Moment hierarchy for a compass-type model on the triangular kagome lattice, K = (−1, −1, −1)

Spins 1/2 with Pauli matrices σ = (X, Y, Z) sit on the infinite triangular kagome lattice (a kagome lattice with a small triangle set into each triangle). Its 2D cell has nine sites (A1 to A3, B1 to B6), and B3(0,1) is B3 shifted by (0,1) cells. Each cell's 18 bonds form three symmetry classes:
class 1, K₁ = −1: x-bonds A1–B1, A1–B3(0,1), A2–B4, A2–B5, A3–B2, A3–B6(1,0) (making three-site paths)
class 2, K₂ = −1: y-bonds A1–B2, A1–B6(0,1), A2–B1, A2–B3, A3–B4(1,0), A3–B5 (making three-site paths)
class 3, K₃ = −1: y-bonds B1–B2, B1–B5, B2–B5, B3–B4, B3–B6, B4–B6 (making triangles)
H = Σ K σᵞᵢσᵞⱼ counts each bond once. Here γ is the bond's own axis. Bound the ground-state energy per site, e.

Bounds and proved ranges are rounded outwards (lower ends down, upper ends up). Gaps and percentages come from the printed numbers.

Let k₁, k₂, k₃ be the means of ⟨σᵞσᵞ⟩ over each class. Then e = −(2/3)k₁ − (2/3)k₂ − (2/3)k₃. Squares give a first bound. Products are symmetrized, so that anticommuting strings cancel, and a string outside H is bounded by ±1.
Call A1 site 0 and B1, B3(0,1), B2, B6(0,1) sites 1 to 4, with T₁ = X₀X₁+X₀X₂ and T₂ = Y₀Y₃+Y₀Y₄. For V = −2.2 + 0.4 T₁ + T₂,
  0 ≤ V² = 4.84 − 1.76 T₁ − 4.4 T₂ + 0.16 T₁² + 0.8 T₁T₂ + T₂².
On average T₁ = 2k₁, T₂ = 2k₂, T₁² ≤ 4, T₁T₂ = 0 and T₂² ≤ 4, so −3.52 k₁ − 8.8 k₂ ≥ −9.48.
Call B1 site 0 and A1, A2, B2, B5 sites 1 to 4, with T₁ = X₀X₁, T₂ = Y₀Y₂ and T₃ = Y₀Y₃+Y₀Y₄. For V = −2.5 + T₁ + 0.4 T₂ + 0.9 T₃,
  0 ≤ V² = 6.25 − 5T₁ − 2T₂ − 4.5 T₃ + T₁² + 0.8 T₁T₂ + 1.8 T₁T₃ + 0.16 T₂² + 0.72 T₂T₃ + 0.81 T₃².
On average T₁ = k₁, T₂ = k₂, T₃ = 2k₃, T₁² = 1, T₁T₂ = 0, T₁T₃ = 0, T₂² = 1, T₂T₃ ≤ 2 and T₃² = 2 + 2k₃, so −5k₁ − 2k₂ − 7.38 k₃ ≥ −10.47.
Multiplying by 0.05523 and 0.09033 and adding gives e ≥ −1.46934 + R, with the remainder R = −0.02061 k₁ + 0.00002 k₂ − 0.00004 k₃ (rounded away from zero). Since k₁ ≤ 1, k₂ ≥ −1 and k₃ ≤ 1, R ≥ −0.02067. So e ≥ −1.4901.

Any state bounds e from above. These repeat a unit along the given cell vectors, perhaps with commuting or disjoint gates on top, so that interval arithmetic can evaluate them on the infinite lattice.
optimized unit | repeated by | e ≤
nine unentangled spins | (1,0) (0,1) | −1.3333
nine spins with 18 commuting gates exp(−iθSᶻSᶻ), one a bond, in local axes | (1,0) (0,1) | −1.4004
one 16-site and one 11-site cluster | (1,1) (1,−2) | −1.3818
one 16-site and one 11-site cluster joined by one 4-site and four 3-site gates | (1,1) (1,−2) | −1.4009

The matrix ⟨P†Q⟩ over any list of operators is positive semidefinite in every state. A ground state averaged over symmetries keeps its energy, so entries can be equated under translations and 6 point operations, and many vanish or coincide by spin symmetries and time reversal. Optimizing over the remaining entries, or moments, is a semidefinite program, whose dual certificate is verified in interval arithmetic. Lists are centred on A1 and B1, with 1 included, and reach is the sum of an operator's sites' distances from the centre, in bonds. For example, with A1, B1, B2, B3(0,1) as sites 0 to 3, the matrix's real part includes
P \ Q | X₀ | X₁ | X₃ | iZ₀Y₂
X₀ | 1 | k₁ | k₁ | k₂
X₁ | k₁ | 1 | ⟨X₁X₃⟩ | 0
X₃ | k₁ | ⟨X₁X₃⟩ | 1 | 0
iZ₀Y₂ | k₂ | 0 | 0 | 1

rung | operators added (how many at each centre) | moments | e ≥ | relative gap to −1.4009 | uncertified k₁, k₂, k₃ | seconds
1 | X, Y, Z to reach 1 (15+15); H's own bond strings to reach 1 (4+4) | 12 | −1.4719 | 5.1% | 0.40, 0.92, 0.89 | <0.1
2 | X, Y, Z to reach 4 (93+87); H's own bond strings to reach 6 (30+30) | 248 | −1.4690 | 4.9% | 0.40, 0.92, 0.89 | <0.1
3 | other Pauli strings on bonds to reach 6 (240+240) | 605 | −1.4119 | 0.79% | 0.25, 0.92, 0.95 | 0.2
4 | products of spins two steps apart to reach 3 (126+126) | 1113 | −1.4056 | 0.34% | 0.23, 0.93, 0.95 | 0.7
5 | three-spin products to reach 2 (162+162) | 1399 | −1.4012 | 0.021% | 0.21, 0.94, 0.96 | 1
6 | H's own bond strings to reach 8 (54+48); other Pauli strings on bonds to reach 8 (432+384); products of spins two steps apart to reach 6 (396+369); three-spin products to reach 6 (1026+945) | 6730 | −1.4012 | 0.021% | 0.21, 0.94, 0.96 | 78
Three-spin products live on connected triples.

Starting from rung 5's −1.4012, each group of operators is either dropped or extended by one shell, and the extensions' gains were used to choose rung 6:
operators | e ≥ if dropped | next reach (how many) | moments | e ≥ if extended
X, Y, Z | −1.4013 | 5 (141+135) | 1743 | −1.4012
H's own bond strings | −1.4013 | 7 (46+42) | 1649 | −1.4012
other Pauli strings on bonds | −1.4015 | 7 (368+336) | 1649 | −1.4012
products of spins two steps apart | −1.4013 | 4 (216+216) | 1652 | −1.4012
three-spin products | −1.4056 | 3 (378+378) | 1623 | −1.4012

Rung 5 raises the −1.4901 worked out above to −1.4012, with a separate certificate that isn't printed. So −1.4012 ≤ e ≤ −1.4009. Diagonalizing 9 sites with periods (1,0) (0,1) gives an uncertified −1.4011. Minimizing and maximizing a mean under rung 5 and e ≤ −1.4009 bounds it too.
symmetry-averaged mean | rung 6, uncertified | best trial state | proved range
k₁ | 0.207 | 0.206 | 0.193 to 0.222
k₂ | 0.937 | 0.938 | 0.928 to 0.946
k₃ | 0.957 | 0.958 | 0.950 to 0.963

At other values of K₃, rung 5 and a state with commuting gates, its repeating unit and angles chosen afresh for each row, give these bounds, beside the rung's uncertified means:
K₃ | e ≥ | e ≤ | relative gap | k₁ | k₂ | k₃
−1.75 | −1.8851 | −1.8847 | 0.021% | 0.16 | 0.96 | 0.98
−1.5 | −1.7229 | −1.7224 | 0.029% | 0.17 | 0.96 | 0.97
−1.25 | −1.5615 | −1.5608 | 0.045% | 0.19 | 0.95 | 0.97
−0.75 | −1.2427 | −1.2413 | 0.11% | 0.23 | 0.92 | 0.94
−0.5 | −1.0869 | −1.0843 | 0.24% | 0.28 | 0.89 | 0.92
0 | −0.8374 | −0.7813 | 7.2% | 0.63 | 0.63 | 0.00